Magnetization steps of spins 3/2 on a wheel of 12 with spokes to alternate sites

All 13 sites have spin s = 3/2. H = Σ J Sᵢ·Sⱼ over 18 bonds:
J = 1 on the path 1–2–…–12, 1–12, 1–13, 3–13, 5–13, 7–13, 9–13, 11–13
Bound the lowest energy E(S) of each total spin. With M the total Sᶻ, which M are provably the ground state's in H − hM?

Bounds on E(S) are rounded outwards (lower ones down, upper ones up), and the largest ε is rounded up. Gaps, steps and percentages come from the printed numbers.

The polarized state has E(39/2) = 18×2.25 = 40.5. A magnon Σ uᵢS⁻ᵢ lowers this by ε if εuᵢ = Σⱼ J sⱼ(uᵢ − uⱼ). Here Σⱼ J sⱼ is 4.5 on {1,3,5,7,9,11}, 3 on {2,4,6,8,10,12} and 9 on {13}, which leads to ε(ε − 3)(ε − 9/2)(ε² − (15/2)ε + 27/4)²(ε² − (15/2)ε + 45/4)²(ε² − (33/2)ε + 117/2) = 0. The largest ε is the top root of ε² − (33/2)ε + 117/2, just under 11.3424. With each spin split into 2s spins 1/2, magnons are bosons whose hard cores and SᶻSᶻ repulsion (J > 0) only raise the energy, so E(39/2 − k) ≥ 40.5 − 11.3424k, and ε is the saturation field.

For S = 33/2, split H − 9M into solvable pieces and their symmetry images, whose minima add up to a lower bound. S(A) sums the spins on the sites A, and a ⊗ b → c gives the sizes of two spins and of their sum. M′ is a piece's own M:
  S₁·S(2,12) − (9/2)M′ is least at 3/2 ⊗ 3 → 7/2: 0 − (9/2)×(7/2) = −63/4; likewise S₃·S(2,4), S₅·S(4,6), S₇·S(6,8), S₉·S(8,10) and S₁₁·S(10,12)
  (1/6) S₁₃·S(1,3,7) − (3/4)M′ is least at 3/2 ⊗ 9/2 → 4: (1/6)×(−17/4) − (3/4)×4 = −89/24 [12 images]
Bonds in several pieces get their full J: 6×1/6 = 1 on 1–13 (and bonds equivalent by symmetry). The pieces' fields total 9/2 + 6×3/4 = 9 on 1, 3, 5, 7, 9, 11; 2×9/2 = 9 on 2, 4, 6, 8, 10, 12; 12×3/4 = 9 on 13. The sum is −6×63/4 − 12×89/24 = −139, so at M = S, E(S) ≥ −139 + 9S.

A moment bound minimizes ⟨H⟩ requiring only ⟨O†O⟩ ≥ 0 for spin polynomials O of a given degree (at degree 3, scalars and vectors on connected sites), and that S² acts as S(S+1) in the moments used. From degree 2 it also uses two facts about a sector's lowest state: ⟨[H, Sᵢ·Sⱼ×Sₖ]⟩ = 0, and ⟨[O, [H, O]]⟩ ≥ 0 for O = Σ c Sᵢ·Sⱼ. At S = 33/2 the sizes are 11 (<0.1 s), 308 (0.3 s) and 1055 (2 s) moments. Certified bounds on E(S), with the pieces retuned for each S:
S | multiplets | magnons ≥ | pieces ≥ | degree 1 ≥ | degree 2 ≥ | degree 3 ≥ | trial ≤
37/2 | 12 | 29.157 | 29.000 | 0.915 | 29.106 | 29.157 | 29.158
35/2 | 78 | 17.815 | 18.785 | −6.482 | 18.906 | 19.028 | 19.033
33/2 | 364 | 6.472 | 9.500 | −13.372 | 10.064 | 10.263 | 10.277
31/2 | 1352 | −4.870 | 1.071 | −19.796 | 3.061 | 3.398 | 3.458
29/2 | 4212 | −16.212 | −6.643 | −25.779 | −3.337 | −2.920 | −2.823
27/2 | 11,362 | −27.555 | −14.250 | −31.339 | −9.237 | −8.769 | −8.650
25/2 | 27,092 | −38.897 | −20.794 | −36.486 | −14.681 | −14.183 | −14.055
23/2 | 57,915 | −50.240 | −25.774 | −41.231 | −19.694 | −19.185 | −19.051
21/2 | 112,112 | −61.582 | −30.157 | −45.579 | −24.289 | −23.785 | −23.650
19/2 | 197,912 | −72.924 | −34.540 | −49.537 | −28.475 | −27.990 | −27.857
17/2 | 320,112 | −84.267 | −38.697 | −53.109 | −32.257 | −31.803 | −31.673
15/2 | 475,696 | −95.609 | −42.364 | −56.297 | −35.640 | −35.225 | −35.101
13/2 | 649,936 | −106.952 | −46.000 | −59.105 | −38.625 | −38.256 | −38.141
11/2 | 815,112 | −118.294 | −49.125 | −61.534 | −41.214 | −40.894 | −40.789
9/2 | 933,712 | −129.636 | −49.500 | −63.587 | −43.405 | −43.136 | −43.044
7/2 | 966,602 | −140.979 | −49.500 | −65.266 | −45.196 | −44.978 | −44.900
5/2 | 884,520 | −152.321 | −49.500 | −66.570 | −46.585 | −46.411 | −46.353
3/2 | 679,172 | −163.664 | −49.500 | −67.501 | −47.536 | −47.417 | −47.397
1/2 | 369,512 | −175.006 | −49.500 | −64.777 | −45.855 | −45.611 | −45.426

Relative to the spectrum's width, about 40.5 + 47.397 = 87.897, the worst gaps to the trial energies are 147% for magnons (at S = 1/2), 9.5% for pieces (at S = 11/2), 32% for degree 1 (at S = 37/2), 0.73% for degree 2 (at S = 23/2) and 0.21% for degree 3 (at S = 1/2).

M = S is lowest wherever its trial energy − hS is below the lower bound − hS′ of every other spin S′. That proves these steps below saturation:
  M = 3/2 between h = 0 and −46.411 + 47.397 = 0.986
  M = 5/2 between h = −46.353 + 47.417 = 1.064 and −44.978 + 46.353 = 1.375
  M = 7/2 between h = −44.9 + 46.411 = 1.511 and −43.136 + 44.9 = 1.764
  M = 9/2 between h = −43.044 + 44.978 = 1.934 and −40.894 + 43.044 = 2.15
  M = 11/2 between h = −40.789 + 43.136 = 2.347 and −38.256 + 40.789 = 2.533
  M = 13/2 between h = −38.141 + 40.894 = 2.753 and −35.225 + 38.141 = 2.916
  M = 15/2 between h = −35.101 + 38.256 = 3.155 and −31.803 + 35.101 = 3.298
  M = 17/2 between h = −31.673 + 35.225 = 3.552 and −27.99 + 31.673 = 3.683
  M = 19/2 between h = −27.857 + 31.803 = 3.946 and −23.785 + 27.857 = 4.072
  M = 21/2 between h = −23.65 + 27.99 = 4.34 and −19.185 + 23.65 = 4.465
  M = 23/2 between h = −19.051 + 23.785 = 4.734 and −14.183 + 19.051 = 4.868
  M = 25/2 between h = −14.055 + 19.185 = 5.13 and −8.769 + 14.055 = 5.286
  M = 27/2 between h = −8.65 + 14.183 = 5.533 and −2.92 + 8.65 = 5.73
  M = 29/2 between h = −2.823 + 8.769 = 5.946 and 3.398 + 2.823 = 6.221
  M = 31/2 between h = 3.458 + 2.92 = 6.378 and 10.263 − 3.458 = 6.805
  M = 33/2 between h = 10.277 − 3.398 = 6.879 and 19.028 − 10.277 = 8.751
  M = 35/2 between h = 19.033 − 10.263 = 8.77 and 29.157 − 19.033 = 10.124
  M = 37/2 between h = 29.158 − 19.028 = 10.13 and 40.5 − 29.158 = 11.342
The widest of these, at 11/13 of the full M, spans 17% of the saturation field. With the upper and lower bounds swapped, the same test shows that S = 1/2 is never lowest at any h ≥ 0. The graph is bipartite, so Lieb–Mattis gives S = 3/2 at h = 0 without any numerics.